The spectral gap from a supersymmetric partner

(a) On the line let W = 2x³ + x²/4 + x and H₋ = −d²/dx² + W² − W′. Bound the gap Δ above its ground state.
(b) As in (a), with W = 3x³ + x²/4 + x.

Bounds are rounded outwards (lower ones down, upper ones up). Percentages come from the rounded numbers as printed.

(a) With Q = d/dx + W, H₋ = Q†Q annihilates the normalizable exp(−∫W). QQ† has the same spectrum without that zero, so Δ is the lowest level of H = QQ† = −d²/dx² + V, with V = W² + W′. Here V = 4x⁶ + x⁵ + 65x⁴/16 + x³/2 + 7x² + x/2 + 1.

As H = H₋ + 2W′ and
  2W′ − 95/48 = 12x² + x + 1/48 = 12(x + 1/24)² ≥ 0
the Bakry–Émery bound is Δ ≥ 95/48 > 1.97.

For real w(x), integrating ‖ψ′ + wψ‖² by parts gives H = A†A + U, with A = d/dx + w and U = V + w′ − w². As A†A ≥ 0, Δ ≥ inf U, and a number lies under U if the difference can be written with no negative term.

With w = ax, U = 4x⁶ + x⁵ + 65x⁴/16 + x³/2 + (7 − a²)x² + x/2 + a + 1, and inf U is largest near a = 2.78. For w = 8x/3,
  w′ = 8/3 and w² = 64x²/9
  U = 4x⁶ + x⁵ + 65x⁴/16 + x³/2 − x²/9 + x/2 + 11/3
  U − 7/2 = 4x⁴(x + 1/8)² + (x + 1/3)²[4(x − 13/48)² + 517/1728] + (8/27)(x + 7/12)² ≥ 0
so Δ ≥ 7/2 = 3.5.

No orthogonality is needed for an upper bound on the partner. Take ψ = φ = e^(−15x²/8), so that ψ′/φ = −15x/4. Averaging over the normalized φ², x is Gaussian with mean 0 and variance 2/15, so ⟨x⟩ = 0, ⟨x²⟩ = 2/15, ⟨x³⟩ = 0, ⟨x⁴⟩ = 4/75, ⟨x⁵⟩ = 0 and ⟨x⁶⟩ = 8/225. Then
  kinetic = ⟨225x²/16⟩ = 15/8
  potential = ⟨4x⁶ + x⁵ + 65x⁴/16 + x³/2 + 7x² + x/2 + 1⟩ = 32/225 + 13/60 + 14/15 + 1 = 2063/900
and Δ ≤ 15/8 + 2063/900 = 7501/1800 < 4.17.

So 3.50 ≤ Δ ≤ 4.17, a gap of 16% of Δ itself. Numerically (uncertified) Δ ≈ 4.122. On the same scale the lower bounds 1.97 and 3.50 miss it by 52% and 15%, and the upper by 1.2%.

(b) Here V = 9x⁶ + 3x⁵/2 + 97x⁴/16 + x³/2 + 10x² + x/2 + 1.

As H = H₋ + 2W′ and
  2W′ − 143/72 = 18x² + x + 1/72 = 18(x + 1/36)² ≥ 0
the Bakry–Émery bound is Δ ≥ 143/72 > 1.986.

With w = ax, U = 9x⁶ + 3x⁵/2 + 97x⁴/16 + x³/2 + (10 − a²)x² + x/2 + a + 1, and inf U is largest near a = 3.35. For w = 13x/4,
  w′ = 13/4 and w² = 169x²/16
  U = 9x⁶ + 3x⁵/2 + 97x⁴/16 + x³/2 − 9x²/16 + x/2 + 17/4
  U − 65/16 = 9x⁴(x + 1/12)² + (x + 1/3)²[6(x − 7/24)² + 25/144] + (121/288)(x + 17/33)² ≥ 0
so Δ ≥ 65/16 > 4.062.

With w = bx³ + ax, U = (9 − b²)x⁶ + 3x⁵/2 + (97/16 − 2ab)x⁴ + x³/2 + (−a² + 3b + 10)x² + x/2 + a + 1, and inf U is largest near a = 3.52 and b = 1.49. For w = 3x³/2 + 7x/2,
  w′ = 9x²/2 + 7/2 and w² = 9x⁶/4 + 21x⁴/2 + 49x²/4
  U = 27x⁶/4 + 3x⁵/2 − 71x⁴/16 + x³/2 + 9x²/4 + x/2 + 9/2
  U − 71/16 = (x + 2/3)²[(27/4)x²(x − 5/9)² + (23/48)(x + 10/23)² + 997/106812] + (529/1161)(x + 55/276)² ≥ 0
so Δ ≥ 71/16 > 4.437.

Take ψ = φ = e^(−9x²/4), so that ψ′/φ = −9x/2. Averaging over the normalized φ², x is Gaussian with mean 0 and variance 1/9, so ⟨x⟩ = 0, ⟨x²⟩ = 1/9, ⟨x³⟩ = 0, ⟨x⁴⟩ = 1/27, ⟨x⁵⟩ = 0 and ⟨x⁶⟩ = 5/243. Then
  kinetic = ⟨81x²/4⟩ = 9/4
  potential = ⟨9x⁶ + 3x⁵/2 + 97x⁴/16 + x³/2 + 10x² + x/2 + 1⟩ = 5/27 + 97/432 + 10/9 + 1 = 121/48
and Δ ≤ 9/4 + 121/48 = 229/48 < 4.771.

So 4.437 ≤ Δ ≤ 4.771, a gap of 7.1% of Δ itself. Numerically (uncertified) Δ ≈ 4.7232. On the same scale the lower bounds 1.986, 4.062 and 4.437 miss it by 58%, 14% and 6.1%, and the upper by 1.0%.